Proving the ground-state spin of a seven-site cluster with nine bonds as a site energy varies

The seven sites have one orbital each, and the nine bonds are 1–2–3–4–5–6, 1–5, 1–7, 2–6 and 2–7. The Hamiltonian is H = −t Σ hᵢⱼ + U Σ nᵢ↑nᵢ↓ + V Σ (nᵢ − 1)(nⱼ − 1), where hᵢⱼ = Σσ (c†ᵢσ cⱼσ + h.c.) hops along a bond. Here t = 1, U = 8 and V = 1.5 on the bonds, so energies are in units of t.

Let H(λ) be this Hamiltonian with the energy of site 4 raised by λ. E(S) is the finite model's lowest energy with four electrons and total spin S. Which spin is lowest at each point of 0 ≤ λ ≤ 1.5?

Lower bounds are rounded down, intervals where the spin is proved are rounded inwards, and those that contain a crossing outwards. Percentages come from the printed intervals.

Values on a grid prove nothing in between, but each E is a minimum of functions linear in λ, and so is concave. It therefore lies above the chord through any two lower bounds, between their points, and below the straight line ⟨H(λ)⟩ of any one trial state, whose slope is that state's occupation of the shifted sites. The lower bounds below come from verified Cholesky factorizations (the numbers of multiplets are 196 for S = 0 and 210 for S = 1; 0.3 s in all), and the lines from the lowest state at each point, rounded upwards.

λ | E(0) ≥ | line above E(0) | E(1) ≥ | line above E(1) | other spins ≥
0 | −4.9379 | −4.9378 + 0.6198λ | −4.8997 | −4.8996 + 0.5235λ | −3.6772
0.4 | −4.7111 | −4.916 + 0.5127λ | −4.7088 | −4.8813 + 0.4317λ | −3.4698
0.5 | −4.6612 | −4.9035 + 0.4849λ | −4.6667 | −4.8714 + 0.4096λ | −3.4233
0.8 | −4.5281 | −4.8504 + 0.403λ | −4.5534 | −4.831 + 0.3472λ | −3.2963
1.5 | −4.3043 | −4.675 + 0.2472λ | −4.3535 | −4.7006 + 0.2315λ | −3.0659

The lines above E(1) from λ = 0.8 and 1.5 meet at λ ≈ 1.1271, at a height of −4.4397. The nearest rival chord, under E(0), is at −4.4235 there and clears both ends too, so S = 1 on that whole interval. Between λ = 0.4 and 0.5, the chord under E(1) minus the line −4.916 + 0.5127λ above E(0) goes from 0.00212 to −0.00705, which gives S = 0 from 0.4 up to 0.423. Between λ = 0.5 and 0.4, the chord under E(0) minus the line −4.8714 + 0.4096λ above E(1) goes from 0.0054 to −0.00354, which gives S = 1 from 0.5 down to 0.440. The points were chosen one at a time, each near the middle of a long stretch that was still open. Using every interval's chords and the lines from its two ends, they decide this much:

point added | proved | share of the range left open
0 and 1.5 | S = 0 on (0, 0.14); S = 1 on (1.25, 1.5) | 74%
0.5 | S = 0 on (0, 0.24); S = 1 on (0.47, 0.6) and (1.11, 1.5) | 49%
0.8 | S = 0 on (0, 0.24); S = 1 on (0.47, 1.5) | 15%
0.4 | S = 0 on (0, 0.423); S = 1 on (0.437, 1.5) | 0.93%

The singlet and the triplet cross somewhere in 0.423 ≤ λ ≤ 0.437. At λ = 0.4 their lines' slopes are 0.5127 and 0.4317, so raising λ favours the triplet.